17 free fermions in an undecomino

· · A · ·
B C D E F
· G H I ·
J K · · ·

A to K are unit squares. Spinless fermions fill the lowest 17 levels λₙ of the continuum −∇² in their union, which has hard walls. Bound each level and the total energy. Do these levels obey Pólya's conjecture?

Bounds are rounded outwards (lower ones down, upper ones up), and the levels' ratios to Pólya's bound are rounded down. Gaps and percentages come from the printed bounds.

With area 11, the Li–Yau bound on the sum is 2π×17²/11 ≥ 165.0. Cutting the region into rectangles, and freeing each side that isn't entirely wall, lowers every level. A rectangle's levels are π² times the sum of (half-waves/length)² along x and y:

piece | size | hard on | levels/π²
A | 1×1 | left, right, top | 1 + (1/2)² = 5/4; too high: 1 + (3/2)² = 13/4
B, J | 1×1 | left, bottom, top | (1/2)² + 1 = 5/4; too high: (3/2)² + 1 = 13/4
CGK | 1×3 | bottom, top | 0 + (1/3)² = 1/9; 0 + (2/3)² = 4/9; 0 + 1 = 1; 1 + (1/3)² = 10/9; 1 + (2/3)² = 13/9; 0 + (4/3)² = 16/9; too high: 1 + 1 = 2
DEHI | 2×2 | bottom | 0 + (1/4)² = 1/16; (1/2)² + (1/4)² = 5/16; 0 + (3/4)² = 9/16; (1/2)² + (3/4)² = 13/16; 1 + (1/4)² = 17/16; 0 + (5/4)² = 25/16; 1 + (3/4)² = 25/16; too high: (1/2)² + (5/4)² = 29/16
F | 1×1 | right, bottom, top | (1/2)² + 1 = 5/4; too high: (3/2)² + 1 = 13/4

Hard partitions raise every level:

piece | size | levels/π²
A, B, F | 1×1 | 1 + 1 = 2; too high: 1 + 2² = 5
CDEGHI | 3×2 | (1/3)² + (1/2)² = 13/36; (2/3)² + (1/2)² = 25/36; (1/3)² + 1 = 10/9; 1 + (1/2)² = 5/4; (2/3)² + 1 = 13/9; 1 + 1 = 2; (4/3)² + (1/2)² = 73/36; (1/3)² + (3/2)² = 85/36; (2/3)² + (3/2)² = 97/36; (4/3)² + 1 = 25/9; (5/3)² + (1/2)² = 109/36; 1 + (3/2)² = 13/4; too high: (5/3)² + 1 = 34/9
JK | 2×1 | (1/2)² + 1 = 5/4; 1 + 1 = 2; (3/2)² + 1 = 13/4; too high: (1/2)² + 2² = 17/4

Crouzeix–Raviart levels μₙ on triangles of diameter at most h give 1/λₙ ≤ 1/μₙ + (0.1893h)² (Liu). This proves λ₂₄ ≥ 37.8, which lets the Lehmann–Goerisch method turn 23 piecewise polynomial Ritz functions into lower bounds. Level by level, there are four lower bounds and two upper ones:

n | ≥ cut | ≥ enclosing 5×4 box | ≥ Liu | ≥ Lehmann | ≤ Ritz | ≤ partitioned
1 | 0.61 | 1.01 | 3.06 | 3.0987 | 3.0988 | 3.57
2 | 1.09 | 2.19 | 5.94 | 6.0186 | 6.0187 | 6.86
3 | 3.08 | 2.86 | 8.37 | 8.5287 | 8.5288 | 10.97
4 | 4.38 | 4.04 | 9.75 | 9.8974 | 9.8975 | 12.34
5 | 5.55 | 4.16 | 9.87 | 10.0513 | 10.0515 | 12.34
6 | 8.01 | 5.94 | 11.92 | 12.0842 | 12.0844 | 14.26
7 | 9.86 | 6.02 | 13.90 | 14.1201 | 14.1202 | 19.74
8 | 10.48 | 6.93 | 14.72 | 14.9768 | 14.9769 | 19.74
9 | 10.96 | 7.13 | 14.99 | 15.2101 | 15.2103 | 19.74
10 | 12.33 | 8.78 | 17.08 | 17.3757 | 17.3758 | 19.74
11 | 12.33 | 9.10 | 19.27 | 19.6495 | 19.6497 | 19.74
12 | 12.33 | 10.26 | 19.35 | 19.7392 | 19.7393 | 20.02
13 | 12.33 | 10.48 | 21.35 | 21.8028 | 21.8032 | 23.31
14 | 14.25 | 11.44 | 23.24 | 23.8272 | 23.8279 | 26.60
15 | 15.42 | 11.86 | 24.40 | 25.0149 | 25.0157 | 27.42
16 | 15.42 | 12.33 | 25.62 | 26.3028 | 26.3052 | 29.89
17 | 17.54 | 13.42 | 26.92 | 27.6678 | 27.6695 | 32.08

Below, bracketing sums the cut and partitioned columns, and the finer Liu row and the last row sum theirs. The other rows are separate runs. Rows with a polynomial degree use Lehmann–Goerisch and Ritz, on meshes that are plain or graded towards the re-entrant corners. Liu's totals are compared with the last upper bound.

method | size | total ≥ | total ≤ | gap/upper | time
bracketing | 6 and 5 pieces | 165 | 319 | 48% | –
Liu, h = 0.50 | 244 edges | 210.8 | – | 23% | 40 ms
Liu, h = 0.13 | 4144 edges | 269.7 | – | 2.1% | 0.5 s
degree 2 | 69 functions | no bound, as Ritz value 23 is 51.16 | 312.9 | – | 8 ms
degree 3 | 169 functions | 255 | 279 | 8.6% | 30 ms
degree 3, graded | 781 functions | 273.8 | 276.2 | 0.87% | 80 ms
degree 5, graded | 3981 functions | 275.3658 | 275.3734 | 0.0028% | 0.3 s

Pólya's λₙ ≥ 4πn/11 holds for all 17: in order, the levels are at least 2.71, 2.63, 2.48, 2.16, 1.75, 1.76, 1.76, 1.63, 1.47, 1.52, 1.56, 1.43, 1.46, 1.48, 1.45, 1.43, 1.42 times as high. Summed, it would give 174.7, or 63% of the last upper bound.